A particle in a polyiamond of 34 triangles

·· ▼A ▲B ▼C ▲D ▼E ▲F ▼G ·· ··
·· ·· ▼H ▲I ▼J ▲K ▼L ▲M ▼N ··
▲O ▼P ▲Q ▼R ▲S ▼T ▲U ▼V ▲W ··
▼X ▲Y ▼Z ▲a ▼b ▲c ▼d ·· ▼e ▲f
·· ·· ·· ·· ·· ·· ·· ·· ▲g ▼h

These equilateral triangles of side 1 are joined along their common edges. Bound the lowest eigenvalue λ₁ of the continuum −∇² with hard walls. How much must be known about the higher levels?

Bounds are rounded outwards (lower ones down, upper ones up), and the tabulated levels μ are rounded down and Ritz values up. Gaps come from the printed bounds.

The area is 17√3/2, so Faber–Krahn gives λ₁ ≥ 1.234. Along the three lattice directions, chord lengths ℓ are at most (5, 4, 4) in E, F, L, R, S and T; (4, 4, 4) in D, I, J, K and b; (5, 5, 3) in V. Each chord costs at least π²/ℓ², |∇ψ|² is 2/3 of the three squared derivatives' sum, and no triangle, listed or not, has a smaller Σ1/ℓ² than the first, so λ₁ ≥ (2π²/3)(1/25 + 1/16 + 1/16) ≥ 1.085.

Crouzeix–Raviart functions are linear on each triangle and match only at edge midpoints. Their lowest level μ obeys μu = 16u − 4s, where s sums u over the other edges of an edge's two triangles. By Collatz–Wielandt, the largest s/u for any positive u on the 40 inner edges bounds μ from below:

edge | u | s | s/u ≤
AB | 11 | 18 + 21 = 39 | 3.546
BC | 18 | 11 + 21 + 32 = 64 | 3.556
BH | 21 | 11 + 18 + 46 = 75 | 3.572
CD | 32 | 18 + 35 + 62 = 115 | 3.594
DE | 35 | 32 + 62 + 32 = 126 | 3.600
DJ | 62 | 32 + 35 + 73 + 84 = 224 | 3.613
EF | 32 | 35 + 24 + 54 = 113 | 3.532
FG | 24 | 32 + 54 = 86 | 3.584
FL | 54 | 32 + 24 + 79 + 59 = 194 | 3.593
HI | 46 | 21 + 73 + 71 = 165 | 3.587
IJ | 73 | 62 + 46 + 71 + 84 = 263 | 3.603
IR | 71 | 46 + 73 + 60 + 77 = 256 | 3.606
JK | 84 | 62 + 73 + 79 + 89 = 303 | 3.608
KL | 79 | 54 + 84 + 89 + 59 = 286 | 3.621
KT | 89 | 84 + 79 + 84 + 75 = 322 | 3.618
LM | 59 | 54 + 79 + 30 + 49 = 212 | 3.594
MN | 30 | 59 + 49 = 108 | 3.600
MV | 49 | 59 + 30 + 55 + 32 = 176 | 3.592
OP | 10 | 5 + 30 = 35 | 3.500
OX | 5 | 10 + 7 = 17 | 3.400
PQ | 30 | 10 + 60 + 38 = 108 | 3.600
QR | 60 | 71 + 30 + 38 + 77 = 216 | 3.600
QZ | 38 | 30 + 60 + 20 + 26 = 136 | 3.579
RS | 77 | 71 + 60 + 84 + 63 = 278 | 3.611
ST | 84 | 89 + 77 + 63 + 75 = 304 | 3.620
Sb | 63 | 77 + 84 + 34 + 33 = 228 | 3.620
TU | 75 | 89 + 84 + 55 + 42 = 270 | 3.600
UV | 55 | 49 + 75 + 42 + 32 = 198 | 3.600
Ud | 42 | 75 + 55 + 21 = 151 | 3.596
VW | 32 | 49 + 55 + 10 = 114 | 3.563
We | 10 | 32 + 4 = 36 | 3.600
XY | 7 | 5 + 20 = 25 | 3.572
YZ | 20 | 38 + 7 + 26 = 71 | 3.550
Za | 26 | 38 + 20 + 34 = 92 | 3.539
ab | 34 | 63 + 26 + 33 = 122 | 3.589
bc | 33 | 63 + 34 + 21 = 118 | 3.576
cd | 21 | 42 + 33 = 75 | 3.572
ef | 4 | 10 + 2 = 12 | 3.000
fh | 2 | 4 + 1 = 5 | 2.500
gh | 1 | 2 | 2.000

So μ ≥ 16 − 4×286/79 = 120/79, from KL. Liu's bound 1/λ₁ ≤ 1/μ + (0.1893h)² allows for what such functions miss on triangles of side h. With h = 1 it gives λ₁ ≥ 1.440. From above, take a continuous piecewise linear ψ with these values on the lattice with h = 1/2, where dots lie on the wall:

     ·   ·   ·   ·   ·   ·   ·   ·   ·
       ·   2   4   7   7   6   3   ·
         ·   4  10  13  13   9   ·   ·   ·
           ·   8  15  18  16   9   3   ·
     ·   ·   ·  13  19  19  14   7   ·
   ·   2   4  10  16  18  15   9   3   ·
 ·   1   4   7  11  14  13   8   ·   1   ·
   ·   2   3   5   7   7   5   ·   ·   0   ·
     ·   ·   ·   ·   ·   ·   ·       ·   0   ·
                                   ·   0   ·
                                 ·   ·   ·

With Σψ² = 4586 and Σψψ′ = 12112 over neighbouring pairs, λ₁ ≤ 32(13758 − 12112)/(13758 + 12112) ≤ 2.037. On finer meshes, the same two methods give:

h | edges | μ | lower | upper | gap/upper | time
1/2 | 182 | 1.752 | 1.724 | 2.024 | 15% | 20 ms
1/4 | 772 | 1.818 | 1.810 | 1.922 | 5.8% | 40 ms
1/8 | 3176 | 1.845 | 1.843 | 1.887 | 2.3% | 90 ms
1/16 | 12880 | 1.856 | 1.855 | 1.874 | 1.0% | 1.3 s (also bounding λ₂ to λ₅)

The finest mesh also proves λ₂ ≥ ρ = 4. For a normalized trial state u of energy Λ < ρ and a field σ with div σ = −Λu, let η² = ∫|σ − ∇u|². Lehmann–Goerisch gives 1/λ₁ ≤ 1/Λ + ρη²/(Λ²(ρ − Λ)).

degree | triangles | η² | lower | upper Λ | gap/upper | time
2 | 136 | 0.0322 | 1.827 | 1.887 | 3.2% | 30 ms
4 | 136 | 0.0085 | 1.853 | 1.8698 | 0.90% | 50 ms
2 | 252, graded | 0.0043 | 1.8602 | 1.8683 | 0.43% | 30 ms
4 | 368, graded | 3.94×10⁻⁵ | 1.864482 | 1.8645562 | 0.0040% | 0.1 s

Keep degree 4 without grading, whose lowest Ritz values are 1.870, 4.023, 4.764 and 6.266. With n states, ρ must bound level n + 1 and exceed the n-th of these.

n | source of ρ | ρ | λ₁ ≥ | gap/1.870
1 | two equal discs (Krahn–Szegő) | 2.46 | 1.835 | 1.9%
1 | h = 1/2 | 3.68 | 1.852 | 0.96%
1 | h = 1/4 | 3.91 | 1.853 | 0.91%
1 | h = 1/16 | 4.00 | 1.853 | 0.91%
2 | h = 1/16 | 4.73 | 1.855 | 0.80%
4 | h = 1/16 | 8.07 | 1.858 | 0.64%